A one-dimensional cluster A₂BC with contact forces

The real line holds two bosons A of mass 1, one particle B of mass 1 and one particle C of mass 9. H = Σpᵢ²/2mᵢ + Σgᵢⱼδ(xᵢ − xⱼ) over six pairs (ħ = 1), where g(AA) = 0, g(AB) = −2, g(AC) = −2 and g(BC) = −1. Is A₂BC stable, and where is the bottom E of its spectrum?

Decimal bounds, including those on the margin of stability, are rounded outwards (lower ones down, upper ones up). Percentages come from the printed bounds.

A pair of reduced mass μ has the cusp exp(−κ|x|), with κ = −μg: κ(AA) = 0 × 1/2 = 0, κ(AB) = 2 × 1/2 = 1, κ(AC) = 2 × 9/10 = 9/5 and κ(BC) = 1 × 9/10 = 9/10. So AB is bound at −½ × 1 × 2 = −1, AC is bound at −½ × 9/5 × 2 = −9/5 and BC is bound at −½ × 9/10 × 1 = −9/20.

Hall–Post: the internal kinetic energy is the sum of the pairs' relative ones with weights (mᵢ + mⱼ)/12, and each weight divides that pair's energy. That gives E ≥ −2 × 1/(1/6) − 2 × (9/5)/(5/6) − (9/20)/(5/6) = −843/50 = −16.8600.

Barta: E is at least the least Hψ/ψ of any positive ψ. The product ψ of the six cusps cancels every δ, and decays in each gap at the rate a = Σκ of the pairs spanning it. With vᵢ = −∂ᵢ ln ψ/mᵢ, the six orderings up to reflection have
ordering | a | v | Hψ/ψ = −Σ½mv² | probability, rounded to sum to 1
AABC | 14/5, 28/5, 9/2 | −14/5, −14/5, 11/10, 1/2 | −98/25 − 98/25 − 121/200 − 9/8 = −957/100 | 0.0970
AACB | 14/5, 28/5, 29/10 | −14/5, −14/5, 3/10, 29/10 | −98/25 − 98/25 − 81/200 − 841/200 = −249/20 | 0.1505
ABAC | 14/5, 37/10, 9/2 | −14/5, −9/10, −4/5, 1/2 | −98/25 − 81/200 − 8/25 − 9/8 = −577/100 | 0.1468
ABCA | 14/5, 37/10, 14/5 | −14/5, −9/10, 1/10, 14/5 | −98/25 − 81/200 − 9/200 − 98/25 = −829/100 | 0.2360
ACAB | 14/5, 37/10, 29/10 | −14/5, −1/10, 4/5, 29/10 | −98/25 − 9/200 − 8/25 − 841/200 = −849/100 | 0.2279
BAAC | 29/10, 37/10, 9/2 | −29/10, −4/5, −4/5, 1/2 | −841/200 − 8/25 − 8/25 − 9/8 = −597/100 | 0.1418
The least value, in AACB, proves E ≥ −249/20 = −12.4500. The probabilities go as 1/Πa, and averaging with their unrounded values gives E ≤ −92761/11060 ≤ −8.3870.

The v need not be a gradient. Squaring ∂ᵢ + mᵢvᵢ proves E ≥ −max Σ½mv² whenever the separation speeds of two neighbours, before and after their exchange, add up to at least −2g: 0 for AA, 4 for AB, 4 for AC and 2 for BC. The optimum rounds to this, with v reversed and negated in mirror images.
ordering | v | Σ½mv²
AABC | −2.68, −2.68, 0.57, 0.53 | 8.6089
AACB | −2.37, −2.37, 0.27, 2.31 | 8.613
ABAC | −3.23, −1.57, −0.82, 0.63 | 8.57115
ABCA | −3.02, −0.87, 0.13, 2.68 | 8.6059
ACAB | −2.52, −0.19, 1.17, 3.02 | 8.5823
BAAC | −3.4, −1.06, −1.06, 0.61 | 8.57805
In ABCA, for instance, AB has 2.15 + 1.85 = 4 with BACA, BC has 1 + 1 = 2 with ACBA and CA has 2.55 + 1.45 = 4 with ABAC. Hence E ≥ −8.613.

For an upper bound, let the rate in a gap depend freely on the two groups that it separates: a = 2.8 for A–ABC, 2.9 for B–A₂C, 4.9 for C–A₂B, 5.3 for A₂–BC and 4 for AB–AC.
ordering | probability, rounded to sum to 1 | v | Σ½mv² | contacts Σga
AABC | 0.1015 | −2.8, −2.5, 0.4, 49/90 | 8.459 | −10.6 − 4.9 = −15.5
AACB | 0.1715 | −2.8, −2.5, 4/15, 2.9 | 11.57 | −10.6 − 2.9 = −13.5
ABAC | 0.1345 | −2.8, −1.2, −0.9, 49/90 | 6.379 | −5.6 − 8 − 9.8 = −23.4
ABCA | 0.2354 | −2.8, −1.2, 2/15, 2.8 | 8.640 | −5.6 − 4 − 5.6 = −15.2
ACAB | 0.2272 | −2.8, −2/15, 1.1, 2.9 | 8.810 | −5.6 − 8 − 5.8 = −19.4
BAAC | 0.1299 | −2.9, −1.1, −0.9, 49/90 | 6.549 | −5.8 − 9.8 = −15.6
The unrounded entries give E ≤ −8.4610, and sums of 3, 8 and 24 such functions, with identical particles told apart and then symmetrized, give −8.4800, −8.5131 and −8.5223 (0.77 s).

Against E ≤ −8.5223, relative gaps are 98% for Hall–Post, 46% for Barta and 0.86% for the unrounded v, whose bound is −8.5952 (9 ms). Uncertified, the optimum's multipliers (and the trial state) give probability 0.235 (0.235) to ACAB, 0.236 (0.235) to ABCA and 0.209 (0.188) to AACB, the trial state's three likeliest orderings, while ⟨δ⟩ is 1.24 (1.25) for AA, 1.62 (1.58) for AB, 2.21 (2.20) for AC and 1.88 (1.90) for BC.

The same bound on the fragments gives thresholds of at least −4.3088 for A + ABC, at least −3.6091 for B + A₂C, −14/5 for AB + AC, at least −2.1436 for C + A₂B and −9/20 for A₂ + BC. So A₂BC is stable, by at least 4.2135, or about 49% of |E|.